Lowest level of a polyomino of 15 squares with free and hard walls

· · A · B ·
· · C D E F
· G H I · ·
J K L · · ·
M N O · · ·

In the union of these 15 unit squares, a particle has the energy ∫|∇ψ|² + ∮αψ², so that ∂ψ/∂n + αψ = 0 on the boundary. Here α = ∞ (hard, ψ = 0) along the left of AC and the top of A; and α = 0 (free, or Neumann) on every other wall. Bound the lowest eigenvalue λ, in the continuum. Then bound the probabilities of some well-occupied squares.

Bounds, including those on probabilities, are rounded outwards (lower ones down, upper ones up). Gaps and the probabilities' ranges come from the printed bounds.

Along a straight run of squares, the energy per unit probability is at least the lowest level of an interval with the same length and end coefficients.

direction | runs | length | α at the ends | level ≥
along x | A | 1 | 0, ∞ | 2.4674
along x | B | 1 | 0, 0 | 0
along x | CDEF | 4 | 0, ∞ | 0.1542
along x | GHI, JKL, MNO | 3 | 0, 0 | 0
along y | ACHLO | 5 | 0, ∞ | 0.0986
along y | BE, DI, JM | 2 | 0, 0 | 0
along y | F | 1 | 0, 0 | 0
along y | GKN | 3 | 0, 0 | 0

No square's two runs are cheaper than B's, so slicing gives only λ ≥ 0.

From above, try a piecewise bilinear ψ with these corner values:

 ·  ·  0  0 14 14  ·
 ·  ·  0  4 12 14 15
 ·  8  0  7 10 14 15
14 11 10  9  9  ·  ·
14 14 13 13  ·  ·  ·
15 15 14 14  ·  ·  ·

Summed over A to O, ∫|∇ψ|² = (64 + 16 + 204 + 208 + 64 + 6 + 424 + 334 + 24 + 36 + 60 + 76 + 6 + 12 + 6)/6 = 770/3 and ∫ψ² = (64 + 6568 + 372 + 2548 + 5656 + 7572 + 2092 + 1672 + 2766 + 6336 + 5214 + 4594 + 7572 + 7062 + 6564)/36 = 16663/9. So λ ≤ 2310/16663 ≤ 0.1387.

Hersch's method gives each shared edge its own number p, and adds p∫ψ² over that edge to the energy on one side and −p∫ψ² on the other, which changes nothing in total. Each square then separates into intervals with these Robin coefficients at their ends (α at walls), and λ is at least the lowest square's level. The table gives each interval's two coefficients and its ground state, with rounded constants and coordinates measured within the square, and adds up the exact levels, each rounded down.

square | x ends: ground state | y ends: ground state | level ≥
A | (∞, 0): sin(πx/2) | (−1.69, ∞): sinh(1.54(1−y)) | 2.4674 − 2.3780 = 0.0894
B | (0, 0): 1 | (0.07, 0): cos(0.262(1−y)) | 0.0683
C | (∞, −0.58): sin(1.08x) | (−1.1, 1.69): sinh(1.04(1−y) + 0.71) | 1.1592 − 1.0719 = 0.0873
D | (0.58, −0.24): cos(0.424x − 0.94) | (−0.11, 0): cosh(0.338(1−y)) | 0.1801 − 0.1142 = 0.0659
E | (0.24, −0.07): cos(0.381x − 0.56) | (0, −0.07): cosh(0.268y) | 0.1449 − 0.0717 = 0.0732
F | (0.07, 0): cos(0.262(1−x)) | (0, 0): 1 | 0.0683
G | (0, 0.34): cos(0.552x) | (−0.22, 0): cosh(0.487(1−y)) | 0.3047 − 0.2372 = 0.0675
H | (−0.34, 0.04): cosh(0.590(1−x) + 0.068) | (−0.27, 1.1): sin(0.644(1−y) + 0.53) | −0.3476 + 0.4149 = 0.0673
I | (−0.04, 0): cosh(0.201(1−x)) | (0, 0.11): cos(0.326y) | −0.0406 + 0.1060 = 0.0654
J | (0, 0.11): cos(0.326x) | (−0.04, 0): cosh(0.201(1−y)) | 0.1060 − 0.0406 = 0.0654
K | (−0.11, 0.06): cosh(0.240(1−x) + 0.26) | (−0.07, 0.22): cos(0.358y + 0.19) | −0.0576 + 0.1281 = 0.0705
L | (−0.06, 0): cosh(0.247(1−x)) | (−0.1, 0.27): cos(0.368y + 0.27) | −0.0613 + 0.1352 = 0.0739
M | (0, 0.03): cos(0.172x) | (0, 0.04): cos(0.199y) | 0.0297 + 0.0394 = 0.0691
N | (−0.03, 0.03): exp(−0.03x) | (0, 0.07): cos(0.262y) | −0.0009 + 0.0683 = 0.0674
O | (−0.03, 0): cosh(0.174(1−x)) | (0, 0.1): cos(0.311y) | −0.0304 + 0.0967 = 0.0663

Hence λ ≥ 0.0654, set by I and J. Subdividing tightens this. Each row below uses the optimal p on its grid for the lower bound, and Rayleigh–Ritz with piecewise biquadratic functions for the upper one. Graded parts grow as 1:3:5:… from both ends.

parts per side | numbers p | functions | lower | upper | gap/upper | time
1 | 18 | 78 | 0.0686 | 0.1162 | 41% | 7 ms
2 equal | 96 | 276 | 0.0811 | 0.1101 | 26% | 20 ms
4 graded | 432 | 1032 | 0.0915 | 0.1045 | 12% | 50 ms
8 graded | 1824 | 3984 | 0.0968 | 0.1023 | 5.4% | 0.1 s
16 graded | 7488 | 15648 | 0.0992 | 0.1015 | 2.3% | 0.8 s

Add a potential ±v where the ground state has probability P. As a trial state it gives λ(±v) ≤ λ ± vP, so with λ ≤ 0.1015, Hersch's lower bounds on λ(+v) and λ(−v) confine P.

place | v | λ(+v) ≥ | λ(−v) ≥ | proved range of P | best trial state
M | 0.2 | 0.1196 | 0.0679 | 9.0% to 16.8% | 12.9%
N | 0.2 | 0.1190 | 0.0720 | 8.7% to 14.8% | 11.8%
J | 0.2 | 0.1182 | 0.0711 | 8.3% to 15.2% | 11.7%
O | 0.2 | 0.1171 | 0.0733 | 7.8% to 14.1% | 10.9%